Bottom of the lowest band, from local energies, in a hexagonal lattice with space group P6

A particle in the infinite continuum has H = −∇² + V, where

V = −C₁ − 0.6 C₂ + 0.5 C₃
C₁ = sin z
C₂ = [cos x + cos y + cos(x − y)] cos z
C₃ = cos(3x − y) + cos(2x − 3y) + cos(x + 2y)

The coordinates are the phases bᵢ·r of the cell's reciprocal basis, so ∇² = ∂x² + ∂x∂y + ∂y² + 1.5∂z², with energies in units of ħ²b₁²/2m. Reciprocal vectors G = (h, j, l) have integer entries, and |G|² = h² + hj + j² + 1.5l². Bound the least energy E₀, which is measured from V's mean.

Bounds are rounded outwards (lower ones down, upper ones up). Percentages come from the printed numbers.

Term by term V ≥ −(1×1 + 0.6×3 + 0.5×3) = −4.3, and subdividing the cell proves V ≥ v = −2.14. To improve on E₀ ≥ −2.14, write H = (∇ + ∇S)†·(∇ + ∇S) + ε, with S real and periodic. Here ε = V + ∇²S − |∇S|² is the local energy of exp(−S). The first term is nonnegative and annihilates exp(−S), so min ε ≤ E₀ ≤ max ε (Barta).

Build S from C₁, C₂ and C₃. Each symmetrized wave C below has −∇²C = tC, so its coefficient in ∇Cᵢ·∇Cⱼ is that in CᵢCⱼ times (tᵢ + tⱼ − t)/2.

wave | t | size at most
C₁ | 1.5 | 1
C₂ | 2.5 | 3
C₃ | 7 | 3
C₄ = cos x + cos y + cos(x − y) | 1 | 3
C₅ = cos(2x − y) + cos(x − 2y) + cos(x + y) | 3 | 3
C₆ = cos 2x + cos 2y + cos(2x − 2y) | 4 | 3
C₇ = [cos(2x − y) + cos(x − 2y) + cos(x + y)] cos z | 4.5 | 3
C₈ = [cos 2x + cos 2y + cos(2x − 2y)] cos z | 5.5 | 3
C₉ = cos 2z | 6 | 1
C₁₀ = [cos x + cos y + cos(x − y)] cos 2z | 7 | 3
C₁₁ = [cos x + cos y + cos(x − y)] sin 2z | 7 | 3
C₁₂ = [cos(3x − y) + cos(2x − 3y) + cos(x + 2y)] sin z | 8.5 | 3
C₁₃ = [cos(3x − 2y) + cos(2x + y) + cos(x − 3y)] cos z | 8.5 | 3
C₁₄ = [cos(2x − y) + cos(x − 2y) + cos(x + y)] cos 2z | 9 | 3
C₁₅ = [cos 2x + cos 2y + cos(2x − 2y)] cos 2z | 10 | 3
C₁₆ = [cos 3x + cos 3y + cos(3x − 3y)] cos z | 10.5 | 3
C₁₇ = [cos(4x − 2y) + cos(2x − 4y) + cos(2x + 2y)] cos z | 13.5 | 3
C₁₈ = [cos(4x − y) + cos(3x − 4y) + cos(x + 3y)] cos z | 14.5 | 3
C₁₉ = cos(5x − 4y) + cos(4x + y) + cos(x − 5y) | 21 | 3
C₂₀ = cos(6x − 2y) + cos(4x − 6y) + cos(2x + 4y) | 28 | 3

C₁² = 1/2 − (1/2) C₉, so |∇C₁|² = 3/4 + (3/4) C₉
C₁C₂ = (1/2) C₁₁, so ∇C₁·∇C₂ = −(3/4) C₁₁
C₁C₃ = C₁₂, so ∇C₁·∇C₃ = 0
C₂² = 3/4 + (1/2) C₄ + (1/2) C₅ + (1/4) C₆ + (3/4) C₉ + (1/2) C₁₀ + (1/2) C₁₄ + (1/4) C₁₅, so |∇C₂|² = 15/8 + C₄ + (1/2) C₅ + (1/8) C₆ − (3/8) C₉ − (1/2) C₁₀ − C₁₄ − (5/8) C₁₅
C₂C₃ = (1/2) C₇ + (1/2) C₈ + (1/2) C₁₃ + (1/2) C₁₆ + (1/2) C₁₇ + (1/2) C₁₈, so ∇C₂·∇C₃ = (5/4) C₇ + C₈ + (1/4) C₁₃ − (1/4) C₁₆ − C₁₇ − (5/4) C₁₈
C₃² = 3/2 + C₃ + C₁₉ + (1/2) C₂₀, so |∇C₃|² = 21/2 + (7/2) C₃ − (7/2) C₁₉ − (7/2) C₂₀

For S = s₁C₁ + s₂C₂ + s₃C₃, ε has mean −0.75 s₁² − 1.875 s₂² − 10.5 s₃², and its terms include C₁ times −1 − 1.5 s₁, C₂ times −0.6 − 2.5 s₂ and C₃ times 0.5 − 7 s₃ − 3.5 s₃².

The coefficients −2/3, −0.24 and 1/14 would make ∇²S cancel V. Tuned for a term-by-term estimate, S = −0.25 C₁ − 0.17 C₂ + 0.069 C₃ gives
ε = −0.151053 − 0.625 C₁ − 0.175 C₂ + 0.0003365 C₃ − 0.0289 C₄ − 0.01445 C₅ − 0.0036125 C₆ + 0.029325 C₇ + 0.02346 C₈ − 0.0360375 C₉ + 0.01445 C₁₀ + 0.06375 C₁₁ + 0.005865 C₁₃ + 0.0289 C₁₄ + 0.0180625 C₁₅ − 0.005865 C₁₆ − 0.02346 C₁₇ − 0.029325 C₁₈ + 0.0166635 C₁₉ + 0.0166635 C₂₀.
The waves add up to at most 2.1554 in size, so E₀ ≥ −2.307, which is no better than v.

Tuned for the true minimum, S = −0.37 C₁ − 0.16 C₂ + 0.06 C₃ gives
ε = −0.188475 − 0.445 C₁ − 0.2 C₂ + 0.0674 C₃ − 0.0256 C₄ − 0.0128 C₅ − 0.0032 C₆ + 0.024 C₇ + 0.0192 C₈ − 0.093075 C₉ + 0.0128 C₁₀ + 0.0888 C₁₁ + 0.0048 C₁₃ + 0.0256 C₁₄ + 0.016 C₁₅ − 0.0048 C₁₆ − 0.0192 C₁₇ − 0.024 C₁₈ + 0.0126 C₁₉ + 0.0126 C₂₀.
Subdivision proves −0.738 ≤ ε ≤ 0.99 everywhere.

Since min ε is concave in S, it can be maximized numerically, and then proved by subdivision. The listed waves join S in order of their terms' sizes in the last ε above. The shortfall is measured from the upper end of −0.4275 ≤ E₀ ≤ −0.4274, which Ritz's method and a Schur complement give in 405 fully symmetric functions (the ground state is positive, so it has that symmetry).

waves in S | rounded coefficients of C₁, C₂, C₃ | E₀ ≥ | relative shortfall | time
C₁, C₂ and C₃ | −0.38, −0.16, 0.060 | −0.737 | 72% | 0.2 s
+ C₉, C₁₁ | −0.52, −0.21, 0.056 | −0.674 | 58% | 0.4 s
+ C₄, C₇, C₁₄ | −0.48, −0.19, 0.063 | −0.599 | 40% | 1.7 s
+ C₅, C₈, C₁₅, C₁₇, C₁₈ | −0.51, −0.21, 0.065 | −0.530 | 24% | 0.9 s
+ C₆, C₁₀, C₁₂, C₁₃, C₁₆, C₁₉, C₂₀ | −0.51, −0.21, 0.067 | −0.502 | 17% | 1.5 s
+ 20 more from the previous row's ε | −0.55, −0.22, 0.068 | −0.467 | 9.3% | 1.9 s

Add one wave to C₁, C₂ and C₃ and optimize again, for six of the 17 others. C₄ with a rounded coefficient of −0.023 gives E₀ ≥ −0.726 (removing 3.6% of the shortfall), C₇ with 0.0050 gives −0.718 (6.1%), C₉ with −0.0072 gives −0.720 (5.5%), C₁₁ with 0.014 gives −0.716 (6.8%), C₁₄ with 0.0028 gives −0.715 (7.1%) and C₁₈ with −0.00089 gives −0.724 (4.2%).

Second-order perturbation theory gives −1²×(1/2)/1.5 − 0.6²×(3/4)/2.5 − 0.5²×(3/2)/7 ≈ −0.4949, which is provably too low, by about 16% of |E₀|.